Orientation of HCCCCCN in 15 kV/cm and 3 GW/cm²

Treat HCCCCCN as a rigid linear rotor with B = 1.32 GHz. A static field of 15 kV/cm acts on its dipole of 4.72 D, and a nonresonant laser of 3 GW/cm², polarized along that field, acts on its polarizability anisotropy of 17 Å³ (B3LYP/def2-SVPD). The coupling is 0.5034 GHz per D·kV/cm and 0.3163 GHz per Å³·GW/cm². In units of B, rounded, with constants dropped and nuclear spin ignored,

H = J² − 27 cos θ − 12.2 cos²θ,

where θ is the angle between axis and field. The angular momentum J has projection M = 1 on the field. Bound the lowest energy E in this sector, and its ⟨cos θ⟩. All claims are about this model, not about experiment.

Bounds, including derived ones and the tabulated min U and max U, are rounded outwards (lower ones down, upper ones up). Slacks come from the printed numbers.

Put c = cos θ and write the state's θ dependence as (1 − c²)^(1/2)f(c). Then H takes f to −(1 − c²)f″ + 4cf′ + (2 − 27c − 12.2c²)f. Dropping the derivatives gives E ≥ −37.20, from c = 1. The field-free state f = 1 has ⟨c⟩ = 0 and ⟨c²⟩ = 0.2, so E ≤ −0.44.

For f = exp(∫W dc) the local energy is

U = 2 − 27c − 12.2c² + 4cW − (1 − c²)(W′ + W²),

and Barta's inequalities put E between its least and greatest values on [−1, 1]. The least is concave in W, so finding a good polynomial W is a convex problem.

W = 4.3 gives U = −16.49 − 9.8c + 6.29c², with minimum −20.307 at c = 0.78.

W = 4.5975 − 0.3436c gives U ≈ −18.79341 − 5.4506c + 7.10095c² − 3.1594c³ + 0.11806c⁴, with minima −20.1847 at c = 0.69 and −20.1844 at c = 1.

W = 4.74203 − 0.66224c + 0.1797c² gives U ≈ −19.824609 − 2.110556c + 4.832801c² − 4.964515c³ + 2.110555c⁴ − 0.238009c⁵ + 0.032292c⁶, with minima −20.16748 at c = 0.53 and −20.16749 at c = 0.87.

In the table, Ritz's upper bound uses a polynomial f of one degree more than W. Degree 25 gives E ≤ −20.16544754, which is 19.7 below the field-free state's energy. Slack is the distance from min U up to that bound, relative to 19.7. The moments are those of the dual optimum, an uncertified distribution on the lowest points of U.

degree of W | min U | slack | max U | Ritz | ⟨c⟩ | ⟨c²⟩ | time
0 | −20.31 | 0.73% | 0 | −11.9 | 0.794 | 0.630 | 30 ms
1 | −20.185 | 0.099% | −2 | −17.2 | 0.787 | 0.639 | 50 ms
2 | −20.1675 | 0.010% | −5 | −19.38 | 0.786 | 0.640 | 80 ms
3 | −20.16586 | 0.0021% | −7 | −20.01 | 0.786 | 0.640 | 100 ms
5 | −20.165466 | 9.4×10⁻⁵% | −10.9 | −20.1634 | 0.786 | 0.640 | 200 ms
7 | −20.1654490 | 7.4×10⁻⁶% | −13.5 | −20.1654394 | 0.786 | 0.640 | 400 ms

The state of degree 25 has ⟨c⟩ = 0.786 and ⟨c²⟩ = 0.640. Altogether −20.1654490 ≤ E ≤ −20.16544754, or about −26.62 GHz for HCCCCCN. Barta's lower bound is closer than Ritz's upper one in every row. The constant W = 27/4 would make U flat, and the bound exact, if the cos²θ coupling were W² ≈ 45.6 in place of 12.2.

E is concave in the coupling x = 27 of cos θ, with slope −⟨cos θ⟩. Lower bounds on either side (each from its own W), with the Ritz bound at x (rounded up), therefore enclose the slope. W of degree 0 gives E ≥ −12.51 at x = 17 and E ≥ −28.35 at 37, so (−12.51 + 20.16)/10 ≤ ⟨cos θ⟩ ≤ (−20.16 + 28.35)/10, or 0.765 ≤ ⟨cos θ⟩ ≤ 0.819. W of degree 1 gives E ≥ −17.836 at x = 24 and E ≥ −22.558 at 30, so (−17.836 + 20.165)/3 ≤ ⟨cos θ⟩ ≤ (−20.165 + 22.558)/3, or 0.776 ≤ ⟨cos θ⟩ ≤ 0.798. W of degree 7 gives E ≥ −20.1418573 at x = 26.97 and E ≥ −20.1890431 at 27.03, so (−20.1418573 + 20.1654475)/0.03 ≤ ⟨cos θ⟩ ≤ (−20.1654475 + 20.1890431)/0.03, or 0.78634 ≤ ⟨cos θ⟩ ≤ 0.78652. The mean dipole of HCCCCCN along the field is between 3.71152 and 3.71238 D.

Gaps and ratios use the printed bounds unless stated. Intermediate decimals and uncertified values are each rounded from full precision. The final lower bound is the table's at degree 7.